The vertical singlet–triplet gap of NH₂CHCHCHCHCHCHNH₂, by partitioning

C₆H₁₀N₂ is the planar all-trans zigzag NH₂–CH–CH–CH–CH–CH–CH–NH₂, numbered 1 to 8 in that order. Its chain bonds lie in the yz plane at ±30° to +y, with the even atoms towards +z, and all its angles are 120°. Its bonds, and their symmetric copies, are N1–C2 = 1.38, C2–C3 = 1.37, C3–C4 = 1.45, C4–C5 = 1.37, N–H = 1.01 and C–H = 1.09 Å. Ĥ is the Coulomb Hamiltonian of 10 π electrons (50 more are frozen) in 8 orbitals: π₁² π₂² π₃² π₄² π₅² of Hartree–Fock (RHF) in cc-pVDZ, and the 3 virtual π combinations closest to the STO-3G space. Its rounded integrals define a finite-basis problem, not the continuum one. Energies are in mEh, with totals counted from E(RHF) = −341.883 Eh. The Fock levels are π₁ −491 (24% each on N1 and N8), π₂ −485 (30% each on N1 and N8), π₃ −404 (28% each on C4 and C5), π₄ −312 (25% each on C3 and C6), π₅ −208 (15% each on C4 and C5), π₆ 223 (22% each on C2 and C7), π₇ 347 (23% each on C2 and C7) and π₈ 440 (26% each on C4 and C5). Percentages are uncertified weights of orbitals on atoms and, below, of vectors in excitations i → a of the RHF determinant (only the largest are listed). The active orbitals are then relaxed to minimize the mean energy of the two states below (CASSCF), and keep their names.

Bound G = E(triplet) − E(singlet) between the lowest states of each spin in these orbitals (labels in C₂h), from growing sets of perturbatively selected configurations. Bounds are rounded outwards. Widths are taken from the printed bounds; other table entries, intermediate steps and diagnostics use unrounded values.

As an exception, the bounds on G come from the printed bounds on the two energies. The Ritz bound U is rounded up.

Each set starts from the heaviest configuration in its spin's lowest state, as found by an untimed diagonalization. The kept configurations give a Ritz bound U, with residual r. Replacing Ĥ's block among the others by anything smaller gives a lower bound, as a small Schur complement. Two choices are a flat floor q, and a scaled diagonal U + κ(D − U), with D each configuration's mean energy. The best q and κ are found from that whole block, and proved by Cholesky factorizations. For small r, the scaled bound is usually about U − e₂/κ, where e₂ = Σr²/(D − U) is the second-order correction.

The singlet (600 ¹Ag states) starts from RHF's occupations. Its largest second-order terms are 8.18 (π₅² → π₆²), 7.18 (π₄ π₅ → π₆ π₇) and 5.60 (π₃ π₅ → π₆ π₈). With a residual norm of 221.96 and q = 119, the flat bound is 61.07 − √(57.93² + 221.96²) ≈ −168.4.
kept | ms | U | ‖r‖ | q | flat bound | e₂ | κ | scaled bound | state that limits κ
1 | 100 | 3.2 | 222 | 119 | −168.4 | 62.0 | 0.21 | −147.7 | 29% π₅² → π₆²
6 | 93 | −25.9 | 195 | 222 | −138.5 | 39.5 | 0.37 | −115.9 | 9.1% π₄² → π₇²
16 | 120 | −42.7 | 167 | 234 | −129.8 | 26.5 | 0.41 | −104.0 | 2.9% π₃ π₅² → π₆² π₇
50 | 130 | −67.3 | 105 | 263 | −115.2 | 7.83 | 0.46 | −88.0 | 4.5% π₄ π₅² → π₆² π₈
124 | 130 | −74.8 | 56.2 | 459 | −82.4 | 1.80 | 0.50 | −79.0 | 4.4% π₃ π₅² → π₆² π₇
270 | 200 | −76.76 | 24.9 | 665 | −77.75 | 0.314 | 0.61 | −77.34 | 7.5% π₂² π₃ → π₆² π₇
With 124 kept, the scaled bound is 1.9 under the uncertified −77.133, and the flat one 5.3. Plain U − e₂ is no bound: with 1 kept it gives −58.8, above that −77.133.

The triplet (768 ³Bu states) starts from π₅ → π₆. Its largest second-order terms are 22.7 (π₄ → π₇), 7.89 (π₃ → π₈) and 6.39 (π₃ → π₆). With a residual norm of 214.42 and q = 125, the flat bound is 122.28 − √(2.72² + 214.42²) ≈ −92.2.
kept | ms | U | ‖r‖ | q | flat bound | e₂ | κ | scaled bound | state that limits κ
1 | 200 | 119.6 | 214 | 125 | −92.2 | 92.5 | 0.01 | −91.5 | 32% π₅ → π₈
5 | 230 | 81.4 | 193 | 220 | −57.3 | 47.3 | 0.29 | −28.9 | 16% π₅ → π₈
23 | 230 | 53.1 | 158 | 257 | −44.6 | 25.1 | 0.39 | −8.4 | 6.8% π₄ π₅ → π₇²
60 | 220 | 36.5 | 123 | 288 | −28.5 | 13.6 | 0.46 | 3.0 | 7.4% π₄ π₅ → π₇²
152 | 260 | 22.7 | 73.0 | 302 | −4.7 | 3.73 | 0.54 | 14.7 | 5.3% π₂ π₄ → π₇ π₈
347 | 470 | 18.6 | 36.7 | 689 | 16.0 | 0.764 | 0.63 | 17.1 | 5.1% π₁ π₂² π₅ → π₆ π₇ π₈²
With 152 kept, the scaled bound is 2.9 under the uncertified 17.582, and the flat one 22. Plain U − e₂ is no bound: with 1 kept it gives 27.1, above that 17.582. Ignoring the signs outside the kept 152, as Gershgorin's discs do, would cut κ from 0.54 to −0.74.

Factorizations show that no other symmetry of either spin in this space falls below its bound. Row by row, with the better lower bound, G lies in [−94.7, 267.3], [−3.0, 197.3], [34.3, 157.1], [70.3, 124.5], [89.5, 101.7] and [93.86, 95.94]. The last is [2.554, 2.611] eV, with a width of 2.2% of the uncertified |G| = 94.72 mEh. In this space the singlet is lower, as row 3 is the first to show.

Varying N1–C2, with new orbitals and about 45% kept:
N1–C2 | singlet | energy | triplet | energy | G
1.20 Å | ¹Ag, 88% RHF's occupations | [5.61, 5.94] | ³Bu, 79% π₅ → π₆ | [104.64, 105.31] | [98.70, 99.70]
1.38 Å | ¹Ag, 86% RHF's occupations | [−77.34, −76.76] | ³Bu, 76% π₅ → π₆ | [17.1, 18.6] | [93.86, 95.94]
1.50 Å | ¹Ag, 86% RHF's occupations | [−59.17, −58.34] | ³Bu, 75% π₅ → π₆ | [34.9, 36.7] | [93.24, 95.87]
1.70 Å | ¹Ag, 85% RHF's occupations | [21.23, 22.04] | ³Bu, 73% π₅ → π₆ | [115.6, 117.7] | [93.56, 96.47]